A donor in a prolate valley and a parabolic well

The masses along x, y and z are 1, 1 and 20. In effective atomic units H = ½p_x² + ½p_y² + 0.025p_z² + 0.025z² − 1/r. Enclose E, the lowest level with L_z = m = 1 and even parity under z → −z, in the 3D continuum.

Bounds are rounded outwards (lower ones down, upper ones up). Gaps and percentages come from the printed numbers.

Without the attraction the spectrum starts at E₀ = 0.025, the zero-point energy of the well.

Lowering every inverse mass to 0.05 and dropping the harmonic term leaves a Coulomb level with n = 2, so E ≥ −1/(2·0.05·2²) ≥ −2.5000. The kinetic energy contains 0.025(p_x² + p_y² + p_z²) and 0.475(p_x² + p_y²). Each can take part of the charge, as a Coulomb problem in 3 and 2 dimensions with n ≥ 2 and 3/2. Shares in the ratio 0.2 : 2.1375 give E ≥ −1/4.675 ≥ −0.2140. From above, the trial function r e^(−λr) with nℓ = 2p has ⟨H⟩ = 0.405λ² − 0.5λ + 0.0375/λ², and λ = 0.8 gives E ≤ −0.0822.

To prove E ≥ ε, show that H − ε has no negative eigenvalue. For a share t of the kinetic energy, write H − ε = [t(p² + λ²)/2 − 1/r] + W. The bracket is diagonal in the Sturmians, which are Coulomb functions with the common exponent λ and ⟨1/r⟩ = 1. Its entries are tλn − 1, with n = radial nodes + ℓ + 1, so only the first few are negative. W is a sum of squares ‖Xψ‖². Projecting each Xψ on a few Sturmians can only lower it, and leaves a finite matrix (Bazley–Fox).

Take t = 0.05, λ = 3.5 and ε = −0.3063, so that W = 0.475(p_x² + p_y²) + 0.025z² + 0.00005. Drop the last term, which is positive. Let c₁ to c₈ be ψ's coefficients on (nℓ) = 2p, 3p, 4p, 4f, 5p, 5f, 6p, 6f. The bracket is nonnegative on all others, and on these it gives
  −0.65c₁² − 0.475c₂² − 0.3c₃² − 0.3c₄² − 0.125c₅² − 0.125c₆² + 0.05c₇² + 0.05c₈².
Projected on n ≤ 4, the term in p_x² + p_y² adds
  2.586(c₁ + (3/7)c₂ − (2√10/35)c₃ + 0.3794c₄ − (3√5/70)c₅ + (6√30/245)c₆)²
  + 2.850(c₂ + (√10/10)c₃ − (√15/210)c₄ − (√5/10)c₅ + (2√30/35)c₆)²
  + 1.995(c₃ − (√6/42)c₄ + (√2/2)c₅ − (2√3/21)c₆)²
  + 0.9500(c₄ + (√2/4)c₆)²
  + 0.8313(c₅)²
  + 0.8313(c₆)².
The term in z² adds
  0.001749(c₁ − (3/2)c₂ + (3√10/10)c₃ + (8√15/15)c₄ − (√5/10)c₅ − (2√30/15)c₆)²
  + 0.003061(c₂ − (3√10/5)c₃ − 1.180c₄ + (3√5/5)c₅ + 2.295c₆ − (2√35/35)c₇ − (8√15/35)c₈)².
The sum has the diagonal 1.94, 2.86, 2.08, 1.04, 1.88, 1.22, 0.0503, 0.0524. Eliminating c₈ down to c₁ gives the pivots 0.052, 0.050, 1.22, 1.70, 0.868, 1.14, 0.951, 0.119. With no negative pivots, E ≥ −0.3063.

Now every square is projected on n ≤ N + 1 and ℓ ≤ max ℓ + 1. The upper bound is Rayleigh–Ritz's on n ≤ N, with its own λ, and both are checked in interval arithmetic.
N | max ℓ | functions | λ | t | lower | upper | gap/binding | seconds, given λ
2 | 1 | 1 | 4.5 | 0.045 | −0.46 | −0.082 | 1.9 | 0.03
3 | 2 | 2 | 3.5 | 0.048 | −0.30 | −0.085 | 1.1 | 0.02
4 | 3 | 4 | 3 | 0.049 | −0.264 | −0.142 | 0.61 | 0.04
6 | 5 | 9 | 2.5 | 0.049 | −0.213 | −0.160 | 0.27 | 0.03
8 | 7 | 16 | 2 | 0.049 | −0.188 | −0.1688 | 0.096 | 0.05
11 | 10 | 30 | 2 | 0.049 | −0.1772 | −0.1721 | 0.026 | 0.04
15 | 14 | 56 | 2 | 0.049 | −0.17506 | −0.17418 | 0.0044 | 0.06
21 | 18 | 108 | 2.5 | 0.049 | −0.174697 | −0.174556 | 7.1e-4 | 0.07
29 | 22 | 198 | 3 | 0.039 | −0.1746445 | −0.174620 | 1.2e-4 | 0.1
41 | 28 | 378 | 4 | 0.023 | −0.17463588 | −0.1746340 | 9.4e-6 | 0.2
56 | 36 | 684 | 5 | 0.015 | −0.174635328 | −0.174635255 | 3.7e-7 | 0.8
The binding energy obeys 0.199635255 ≤ E₀ − E ≤ 0.199635328, and relative gaps use its lower end. The earlier lower bounds fall short of the best upper one by 1160% (heaviest mass), 20% (split charge) and 66% (the worked projection).

At N = 29 and ε = −0.1746445, W = 0.4805(p_x² + p_y²) + 0.0055|p_z − iz|² + 0.0195z² + 0.0046445. Without the term in p_x² + p_y², the bound is −3.1; without |p_z − iz|², the bound is −0.17545; without z², the bound is −0.1818.

Keeping only the lowest angular momenta, at N = 29 and the same λ, with t searched afresh:
max ℓ | its weight in ψ at N = 56 (uncertified) | lower | upper
1 | 0.6566 | none found | −0.086
3 | 0.2217 | −0.206 | −0.143
5 | 0.0783 | −0.188 | −0.161
7 | 0.0277 | −0.1798 | −0.1691
9 | 0.0099 | −0.1767 | −0.1722

The best Ritz function's moments (uncertified), with the first trial's in brackets, are ⟨1/r⟩ ≈ 0.381 (0.400), ⟨x² + y²⟩ ≈ 13.6 (9.38), ⟨z²⟩ ≈ 0.322 (2.34), ⟨p_x² + p_y²⟩ ≈ 0.358 (0.512) and ⟨p_z²⟩ ≈ 0.800 (0.128).

Other levels, bounded the same way:
sector | level | lower | upper | level − E ≥ | ≤
m = 0, even in z | 1 | −1.05017 | −1.05012 | −0.87554 | −0.87548
m = 2, even in z | 1 | −0.05341 | −0.05315 | 0.12122 | 0.12149

Varying the coefficient of z²:
coefficient of z² | E₀ | binding at least | at most
0.004 | 0.01 | 0.19241 | 0.19242
0.016 | 0.02 | 0.19768 | 0.19769
0.025 | 0.025 | 0.19963 | 0.19964
0.064 | 0.04 | 0.20384 | 0.20387